Diffusion coefficient of an exclusion process whose hops depend on four neighbours

Each site of an infinite chain is empty (0) or holds a particle (1). Strings of adjacent sites change at these rates:
001000 ⇌ 000100: 5 both ways
001001 ⇌ 000101: 5 both ways
001010 ⇌ 000110: 5 both ways
001011 ⇌ 000111: 5 both ways
011000 ⇌ 010100: 5 both ways
011001 ⇌ 010101: 5 both ways
011010 ⇌ 010110: 5 both ways
101000 ⇌ 100100: 5 both ways
101001 ⇌ 100101: 5 both ways
101010 ⇌ 100110: 5 both ways
111000 ⇌ 110100: 5 both ways
111011 ⇌ 110111: 3 both ways
In equilibrium the sites are independent, and 0, 1 have probabilities 1/4, 3/4. Particles are conserved, so there is no gap: if nothing else is conserved, hydrodynamics predicts that a wave of small wave number k relaxes at the rate Dk². Bound the Green–Kubo coefficient D.

Bounds are rounded outwards (lower ones down, upper ones up). Percentages come from the printed bounds, and the one after “at least” is rounded down.

The density is 3/4, and the particle number's variance per site is χ = 3/16. By the Varadhan–Spohn formula, Dχ is the infimum of ΣPc(d + δG)². The sum is over the forward moves, of probability P, rate c and particle displacement d, and δG is the change in any weighted count G of local patterns. G = 0 gives Dχ ≤ (3/4096)(5) + (9/4096)(5) + (9/4096)(5) + (27/4096)(5) + (9/4096)(5) + (27/4096)(5) + (27/4096)(5) + (9/4096)(5) + (27/4096)(5) + (27/4096)(5) + (27/4096)(5) + (243/4096)(3) = 867/2048, so D ≤ 289/128.

Upper bounds. Let N count a pattern, with * for any site. Scaling one count optimally removes b²/A, where b = ΣPc·d·δG and A = ΣPc·δG². For G = N(1*111) − N(111*1), the flux Pc, in units of 1/65536, splits by (d, δG) as (1, −1): 4050, (1, 0): 17295, (1, 1): 5670, (1, 2): 729. The distinct gains from a pattern of up to 5 sites that contains no 0, alone or less its mirror image:
G | b | A | D ≤
N(1**11) | 567/32768 | 0.2548 | 2.252
N(1*111) | 0.02348 | 0.1353 | 2.237
N(1**11) − N(11**1) | 567/16384 | 0.1583 | 2.218
N(1*111) − N(111*1) | 0.04697 | 0.1928 | 2.197
Together, N(1*111) − N(111*1), N(1*11) − N(11*1) and N(1**11) − N(11**1) have A = [[0.19281,1215/8192,0.080801], [1215/8192,945/4096,−945/32768], [0.080801,−945/32768,0.15831]] and b = (0.046967, 0, 567/16384). The weights −A⁻¹b = (−0.735, 0.503, 0.248) remove b·A⁻¹b, and give D ≤ 2.120.

Lower bounds. Take other reversible rates a, of either sign, on the same moves, such that forward minus backward rates in a window equal h(window less its last site) − h(window less its first). Then ΣPa·δG = 0 for every G, and Cauchy–Schwarz gives Dχ ≥ (ΣPad)²/Σ(Pa²/c).
With each rule padded to 6 sites, take a = 15 for 001000→000100, 10 for 001001→000101, 3 for 001010→000110, 5 for 001011→000111, 3 for 011000→010100, −2 for 011001→010101, −2 for 011010→010110, 10 for 101000→100100, 5 for 101001→100101, −2 for 101010→100110, 5 for 111000→110100, 2 for 111011→110111. Then h = 15[**1**] − 5[**1*1] − 12[**11*] + 7[**111] + 5[*1**1] + 7[*1*1*] − 7[*1*11] − 12[*11**] + 7[*111*] + 5[1**1*] − 5[1*1**] − 7[11*1*] + 7[111**], where brackets test a pattern. So Dχ ≥ (63/256)²/(3303/10240), and D ≥ 735/734.

Optimizing over all patterns, or all such rates, within a window:
sites | independent choices of a | D ≥ | D ≤ | seconds
2 | – | – | 2.258 | 0.01
3 | – | – | 2.258 | <0.01
4 | – | – | 2.258 | <0.01
5 | – | – | 2.120 | 0.01
6 | 2 | 1.0016 | 1.751 | 0.03
7 | – | – | 1.668 | 0.1
8 | 4 | 1.125 | 1.612 | 0.5
10 | 15 | 1.199 | – | 1

So 1.199 ≤ D ≤ 1.612, a width of 26% of the upper bound. The uncorrelated estimate G = 0 is too high by at least 40%. With the same rates at other densities (a on 8 sites, G on 7):
density | bound from G = 0 | D ≥ | D ≤
1/4 | 4.758 | 4.462 | 4.671
1/2 | 3.625 | 2.563 | 3.218
9/10 | 2.230 | 1.927 | 2.020
27/28 | 2.631 | 2.585 | 2.595